A lower bound worked in full for HBOH⁻ with B–O at 1.7 Å, (4e, 4o)

The model geometry is planar Cs, with these bond lengths in Å: B–O 1.42; B–H1 1.30; O–H2 0.96. Angles: H1–B–O 102°, H2–O–B 103°. Dihedral: H1–B–O–H2 180°. From there B–O is set to 1.7 Å, the pieces moving rigidly. H is the Coulomb Hamiltonian of 4 electrons in the 4 natural orbitals of a ¹A′ CASSCF/cc-pVDZ solution, with 6 inner orbitals (5 a′, 1 a″) kept full.

Orbitals (Cs labels; main atomic weights):
1 (a′): σ(B–O); O 2p 67%, B 2p 16%
2 (a′): on B; B 2s 55%, B 2p 40%
3 (a″): B 2pπ
4 (a′): σ*(B–O); B 2p 52%, O 2p 16%, non-valence 15%

With E_pq = Σ_σ a†_pσ a_qσ, and leaving out the constant energy of the nuclei and inner orbitals, H = Σ h_pq E_pq + ½ Σ (pq|rs)(E_pq E_rs − δ_qr E_ps). The integrals below, rounded to whole millihartrees (mEh), define this finite model, whose lower bounds say nothing about the continuum. Those not related to them by permutation symmetry are zero.
h₁₁ = −1716, h₂₂ = −1129, h₃₃ = −977, h₄₄ = −888, h₁₂ = 16, h₁₄ = −70, h₂₄ = −104
(11|11) = 715, (22|22) = 470, (33|33) = 465, (44|44) = 658, (11|22) = 310, (11|33) = 331, (11|44) = 656, (22|33) = 436, (22|44) = 357, (33|44) = 379
(12|12) = 17, (13|13) = 8, (14|14) = 181, (23|23) = 88, (24|24) = 34, (34|34) = 14
(11|12) = 44, (11|14) = 151, (11|24) = 85, (12|14) = 46, (12|22) = −25, (12|24) = 4, (12|33) = −23, (12|44) = 30, (13|23) = −16, (13|34) = −7, (14|22) = −42, (14|24) = 31, (14|33) = −48, (14|44) = 110, (22|24) = −18, (23|34) = 4, (24|33) = −5, (24|44) = 70

Enclose its lowest singlet energy E by a trial state and a certificate short enough to check.

Energy bounds are rounded outwards (lower ones down, upper ones up), and floors on eigenvalues and the certificate's constant are rounded down. Gaps come from the printed energies.

The determinant Φ with occupations |2200⟩ has E₀ = 2h₁₁ + 2h₂₂ + (11|11) + (22|22) + 4(11|22) − 2(12|12) = −3299. These orthogonal functions have its spin:
E₄₁²Φ/2, with coupling to Φ (14|14) = 181, lies −2h₁₁ + 2h₄₄ − (11|11) + (44|44) − 4(11|22) + 4(22|44) + 2(12|12) − 2(24|24) = 1753 above it
E₃₂²Φ/2, with coupling to Φ (23|23) = 88, lies −2h₂₂ + 2h₃₃ − (22|22) + (33|33) − 4(11|22) + 4(11|33) + 2(12|12) − 2(13|13) = 401 above it
E₄₁E₄₂Φ, with squared norm 2 and coupling to Φ 2(14|24) = 62
E₃₁²E₄₂²Φ/4, with coupling to Φ 0
E₄₂²Φ/2, with coupling to Φ (24|24) = 34
On Φ and these, H − E₀ has the lower triangle [0; 181, 1753; 88, 0, 401; 62, −40, 0, 2948; 0, 88, 181, 32, 2180; 34, 17, 14, −178, 8, 1726]. The coefficients 1, −0.1, −0.21, −0.02, 0.02, −0.02 give E ≤ −3299 − 41.0655/1.0557 ≤ −3337.89. Full CI, which is numerically exact, gives E ≤ −3338.299, so the correlation energy E₀ − E is 39.299 mEh.

On 4 electrons, H is a sum over pairs of K = (h + h′)/3 + v, where h and h′ act on the pair's two electrons and v is their repulsion. A singlet has on average 3 singlet and 3 triplet pairs. Each costs at least K's lowest eigenvalue for its spin (the D condition). The normalized pair 11 has 2×(−1716)/3 + 715 = −429.0, and 12 has (−1716 − 1129)/3 + 310 ± 17. Here are K's blocks, as rounded lower triangles, each with a floor on its eigenvalues that was proved by exact elimination.
Singlet 11, 12, 14, 22, 24, 33, 44: [−429.0; 69.8, −621.3; 180.5, 96.3, −31.0; 17.0, −27.8, 5.7, −282.7; 65.1, −61.3, 66.3, −74.5, −281.3; 8.0, −22.6, −9.9, 88.0, 5.7, −186.3; 181.0, 43.8, 122.6, 34.0, 50.0, 14.0, 66.0] ≥ −670.3
Singlet 13, 23, 34: [−558.7; −33.7, −178.0; −78.3, −35.7, −228.7] ≥ −580.5
Triplet 12, 14, 24: [−655.3; 4.3, −393.0; 69.3, 4.3, −349.3] ≥ −670.4
Triplet 13, 23, 34: [−574.7; −1.7, −354.0; 64.3, 43.7, −256.7] ≥ −587.7
So E ≥ −3×670.3 − 3×670.4 = −4022.1, a gap of 1740% of the correlation energy.

Holes give the Q condition. The full shell has the Fock elements F₁₁ = −1716 + 715 + 2×310 − 17 + 2×331 − 8 + 2×656 − 181 = 1387, F₂₂ = −1129 + 470 + 2×310 − 17 + 2×436 − 88 + 2×357 − 34 = 1408, F₃₃ = −977 + 465 + 2×331 − 8 + 2×436 − 88 + 2×379 − 14 = 1670, F₄₄ = −888 + 658 + 2×656 − 181 + 2×357 − 34 + 2×379 − 14 = 2325, F₁₂ = 34, F₁₄ = 14 and F₂₄ = 58, and the energy tr(h + F) = 2080. Its 4 holes have −F for h and the same repulsion, and form 3 singlet and 3 triplet pairs.
Singlet 11, 12, 14, 22, 24, 33, 44: [−209.7; 46.2, −604.7; 206.9, 111.7, −400.3; 17.0, −51.4, 5.7, −468.7; 65.1, −42.7, 49.7, −52.8, −853.3; 8.0, −22.6, −9.9, 88.0, 5.7, −648.3; 181.0, 43.8, 149.0, 34.0, 71.7, 14.0, −892.0] ≥ −985.1
Singlet 13, 23, 34: [−680.0; −50.3, −502.0; −59.7, −20.3, −938.7] ≥ −954.0
Triplet 12, 14, 24: [−638.7; 19.7, −762.3; 50.7, −12.3, −921.3] ≥ −931.6
Triplet 13, 23, 34: [−696.0; −18.3, −678.0; 45.7, 28.3, −966.7] ≥ −977.5
So E ≥ 2080 − 3×985.1 − 3×977.5 = −3807.8, a gap of 1195%.

Subtracting squares first does better. Let γ_pq = ⟨E_pq⟩ and Γ_pq,rs = Σ_στ ⟨a†_pσ a†_qτ a_sτ a_rσ⟩ = Γ_qp,sr = Γ_rs,pq in a real state, so that ⟨H⟩ = Σ h_pq γ_pq + ½ Σ (pr|qs) Γ_pq,rs. ‖B‖² is ⟨B†B⟩ summed over any spin components, P†_pq = a†_p↑a†_q↓ + a†_q↑a†_p↓ (one term if p = q), T†_pq creates a normalized triplet pair, and σ_pq = a†_p σ a_q with Pauli's matrices.
s₁ = ‖P†₁₄ + 0.98P†₁₁ + 0.32P†₁₂ + 0.12P†₄₄‖² = 3.1796 − 2.0628γ₁₁ − 0.1024γ₂₂ − 1.0144γ₄₄ − 0.6272γ₁₂ − 2.2γ₁₄ − 0.64γ₂₄ + 0.4802Γ₁₁,₁₁ + 0.1024Γ₁₂,₁₂ + 0.1024Γ₁₂,₂₁ + Γ₁₄,₁₄ + Γ₁₄,₄₁ + 0.0072Γ₄₄,₄₄ + 0.6272Γ₁₁,₁₂ + 1.96Γ₁₁,₁₄ + 0.1176Γ₁₁,₄₄ + 0.64Γ₁₂,₁₄ + 0.64Γ₁₂,₄₁ + 0.0768Γ₁₂,₄₄ + 0.24Γ₁₄,₄₄
s₂ = ‖P†₂₂ + 0.46P†₁₁ + 0.21P†₃₃ + 0.07P†₄₄‖² = 1.2606 − 0.2116γ₁₁ − γ₂₂ − 0.0441γ₃₃ − 0.0049γ₄₄ + 0.1058Γ₁₁,₁₁ + 0.5Γ₂₂,₂₂ + 0.02205Γ₃₃,₃₃ + 0.00245Γ₄₄,₄₄ + 0.46Γ₁₁,₂₂ + 0.0966Γ₁₁,₃₃ + 0.0322Γ₁₁,₄₄ + 0.21Γ₂₂,₃₃ + 0.07Γ₂₂,₄₄ + 0.0147Γ₃₃,₄₄
s₃ = ‖P†₁₁ + 0.17P†₂₄ + 0.11P†₄₄‖² = 1.0699 − γ₁₁ − 0.0289γ₂₂ − 0.041γ₄₄ − 0.0374γ₂₄ + 0.5Γ₁₁,₁₁ + 0.0289Γ₂₄,₂₄ + 0.0289Γ₂₄,₄₂ + 0.00605Γ₄₄,₄₄ + 0.34Γ₁₁,₂₄ + 0.11Γ₁₁,₄₄ + 0.0374Γ₂₄,₄₄
s₄ = ‖T†₁₄ + 0.38T†₁₂‖² = 3.4332 − 1.7166γ₁₁ − 0.2166γ₂₂ − 1.5γ₄₄ − 1.14γ₂₄ + 0.0722Γ₁₂,₁₂ − 0.0722Γ₁₂,₂₁ + 0.5Γ₁₄,₁₄ − 0.5Γ₁₄,₄₁ + 0.38Γ₁₂,₁₄ − 0.38Γ₁₂,₄₁
s₅ = ‖P†₂₂ + 0.23P†₃₃ − 0.22P†₁₂‖² = 1.1497 − 0.0484γ₁₁ − 1.0484γ₂₂ − 0.0529γ₃₃ + 0.44γ₁₂ + 0.0484Γ₁₂,₁₂ + 0.0484Γ₁₂,₂₁ + 0.5Γ₂₂,₂₂ + 0.02645Γ₃₃,₃₃ − 0.44Γ₁₂,₂₂ − 0.1012Γ₁₂,₃₃ + 0.23Γ₂₂,₃₃
s₆ = ‖σ₂₂ − 0.42σ₁₂ − 0.26σ₂₁ + 0.03σ₁₄‖² = 0.2028γ₁₁ + 3.5292γ₂₂ + 0.0027γ₄₄ − 1.56γ₁₂ − 0.0756γ₂₄ − 0.488Γ₁₂,₁₂ − 0.244Γ₁₂,₂₁ − 0.0018Γ₁₄,₁₄ − 0.0009Γ₁₄,₄₁ − 3Γ₂₂,₂₂ − 0.6552Γ₁₁,₂₂ + 0.0468Γ₁₁,₂₄ + 0.0504Γ₁₂,₁₄ + 4.08Γ₁₂,₂₂ − 0.12Γ₁₂,₂₄ + 0.0252Γ₁₂,₄₁ − 0.06Γ₁₂,₄₂
s₇ = ‖P†₁₁ − 0.75P†₁₂ − 0.75P†₁₄ + 0.07P†₄₄‖² = 3.2549 − 2.125γ₁₁ − 0.5625γ₂₂ − 0.5674γ₄₄ + 1.5γ₁₂ + 1.605γ₁₄ − 1.125γ₂₄ + 0.5Γ₁₁,₁₁ + 0.5625Γ₁₂,₁₂ + 0.5625Γ₁₂,₂₁ + 0.5625Γ₁₄,₁₄ + 0.5625Γ₁₄,₄₁ + 0.00245Γ₄₄,₄₄ − 1.5Γ₁₁,₁₂ − 1.5Γ₁₁,₁₄ + 0.07Γ₁₁,₄₄ + 1.125Γ₁₂,₁₄ + 1.125Γ₁₂,₄₁ − 0.105Γ₁₂,₄₄ − 0.105Γ₁₄,₄₄
s₈ = ‖σ₄₄‖² = 3γ₄₄ − 3Γ₄₄,₄₄
s₉ = ‖σ₁₂ − 0.59σ₁₄ + 0.44σ₂₂‖² = 3.5808γ₂₂ + 1.0443γ₄₄ − 3.54γ₂₄ − 2Γ₁₂,₁₂ − Γ₁₂,₂₁ − 0.6962Γ₁₄,₁₄ − 0.3481Γ₁₄,₄₁ − 0.5808Γ₂₂,₂₂ + 2.36Γ₁₂,₁₄ − 2.64Γ₁₂,₂₂ + 1.0384Γ₁₂,₂₄ + 1.18Γ₁₂,₄₁ + 0.5192Γ₁₂,₄₂

In ⟨H⟩ − 190s₁ − 66s₂ − 214s₃ − 152.6s₄ − 252.7s₅ − 26s₆ − 10s₇ − 134.4s₈ − 8.5s₉, these coefficients change:
constant: −3.1796×190 − 1.2606×66 − 1.0699×214 − 3.4332×152.6 − 1.1497×252.7 − 3.2549×10 ≥ −1763.27
γ₁₁: −1716 + 2.0628×190 + 0.2116×66 + 214 + 1.7166×152.6 + 0.0484×252.7 − 0.2028×26 + 2.125×10 ≈ −805.94
γ₂₂: −1129 + 0.1024×190 + 66 + 0.0289×214 + 0.2166×152.6 + 1.0484×252.7 − 3.5292×26 + 0.5625×10 − 3.5808×8.5 ≈ −855.95
γ₃₃: −977 + 0.0441×66 + 0.0529×252.7 ≈ −960.72
γ₄₄: −888 + 1.0144×190 + 0.0049×66 + 0.041×214 + 1.5×152.6 − 0.0027×26 + 0.5674×10 − 3×134.4 − 1.0443×8.5 ≈ −863.74
γ₁₂: 32 + 0.6272×190 − 0.44×252.7 + 1.56×26 − 1.5×10 = 65.54
γ₁₄: −140 + 2.2×190 − 1.605×10 = 261.95
γ₂₄: −208 + 0.64×190 + 0.0374×214 + 1.14×152.6 + 0.0756×26 + 1.125×10 + 3.54×8.5 ≈ 138.87
Γ₁₁,₁₁: 357.5 − 0.4802×190 − 0.1058×66 − 0.5×214 − 0.5×10 ≈ 147.28
Γ₁₂,₁₂: 310 − 0.1024×190 − 0.0722×152.6 − 0.0484×252.7 + 0.488×26 − 0.5625×10 + 2×8.5 ≈ 291.36
Γ₁₂,₂₁: 17 − 0.1024×190 + 0.0722×152.6 − 0.0484×252.7 + 0.244×26 − 0.5625×10 + 8.5 ≈ 5.55
Γ₁₄,₁₄: 656 − 190 − 0.5×152.6 + 0.0018×26 − 0.5625×10 + 0.6962×8.5 ≈ 390.04
Γ₁₄,₄₁: 181 − 190 + 0.5×152.6 + 0.0009×26 − 0.5625×10 + 0.3481×8.5 ≈ 64.66
Γ₂₂,₂₂: 235 − 0.5×66 − 0.5×252.7 + 3×26 + 0.5808×8.5 ≈ 158.59
Γ₂₄,₂₄: 357 − 0.0289×214 ≈ 350.82
Γ₂₄,₄₂: 34 − 0.0289×214 ≈ 27.82
Γ₃₃,₃₃: 232.5 − 0.02205×66 − 0.02645×252.7 ≈ 224.36
Γ₄₄,₄₄: 329 − 0.0072×190 − 0.00245×66 − 0.00605×214 − 0.00245×10 + 3×134.4 ≈ 729.35
Γ₁₁,₁₂: 88 − 0.6272×190 + 1.5×10 ≈ −16.17
Γ₁₁,₁₄: 302 − 1.96×190 + 1.5×10 = −55.4
Γ₁₁,₂₂: 17 − 0.46×66 + 0.6552×26 ≈ 3.68
Γ₁₁,₂₄: 92 − 0.34×214 − 0.0468×26 ≈ 18.02
Γ₁₁,₃₃: 8 − 0.0966×66 ≈ 1.62
Γ₁₁,₄₄: 181 − 0.1176×190 − 0.0322×66 − 0.11×214 − 0.07×10 ≈ 132.29
Γ₁₂,₁₄: 170 − 0.64×190 − 0.38×152.6 − 0.0504×26 − 1.125×10 − 2.36×8.5 ≈ −42.21
Γ₁₂,₂₂: −50 + 0.44×252.7 − 4.08×26 + 2.64×8.5 ≈ −22.45
Γ₁₂,₂₄: 8 + 0.12×26 − 1.0384×8.5 ≈ 2.29
Γ₁₂,₃₃: −32 + 0.1012×252.7 ≈ −6.43
Γ₁₂,₄₁: 92 − 0.64×190 + 0.38×152.6 − 0.0252×26 − 1.125×10 − 1.18×8.5 ≈ 6.45
Γ₁₂,₄₂: −84 + 0.06×26 − 0.5192×8.5 ≈ −86.85
Γ₁₂,₄₄: 62 − 0.0768×190 + 0.105×10 ≈ 48.46
Γ₁₄,₄₄: 220 − 0.24×190 + 0.105×10 = 175.45
Γ₂₂,₃₃: 88 − 0.21×66 − 0.23×252.7 ≈ 16.02
Γ₂₂,₄₄: 34 − 0.07×66 = 29.38
Γ₂₄,₄₄: 140 − 0.0374×214 ≈ 132
Γ₃₃,₄₄: 14 − 0.0147×66 ≈ 13.03
Sharing each, unrounded, among its equal moments gives new integrals, and a new K.
Singlet 11, 12, 14, 22, 24, 33, 44: [−242.74; 4.02, −257.05; 22.57, 5.27, −101.86; 3.68, −0.43, 5.66, −253.46; 12.74, 1.38, 71.92, 7.28, −194.60; 1.62, −4.54, −9.90, 16.02, 5.66, −191.76; 132.29, 34.26, 185.80, 29.38, 126.07, 13.03, 882.88] ≥ −258.59
Singlet 13, 23, 34: [−249.89; −28.08, −81.56; −11.34, 22.15, −215.15] ≥ −256.00
Triplet 12, 14, 24: [−268.15; −1.19, −231.18; 0.92, 9.92, −250.23] ≥ −268.30
Triplet 13, 23, 34: [−265.89; 3.92, −257.56; −2.66, −14.15, −243.15] ≥ −268.30
So E ≥ −1763.27 − 3×258.59 − 3×268.30 = −3343.94, a gap of 14%, and with the short trial state −3343.94 ≤ E ≤ −3337.89.

What each square buys, with the weights optimized afresh each time:
square | E ≥ with those up to it | E ≥ with all but it
s₁ | −3747 | −3568
s₂ | −3537.6 | −3393.5
s₃ | −3512.9 | −3475.1
s₄ | −3444.4 | −3458.2
s₅ | −3421.3 | −3429.9
s₆ | −3376.0 | −3415.7
s₇ | −3358.7 | −3354.8
s₈ | −3345.6 | −3358.7
s₉ | −3343.2 | −3345.6

A semidefinite program over all squares of aa, a†a† and a†a (DQG) certifies −3338.537 (a gap of 0.61%, in 0.04 s). Adding T1 and T2′, the sums of two squares of cubic operators whose three-electron terms cancel, gives −3338.300 (exact but for rounding).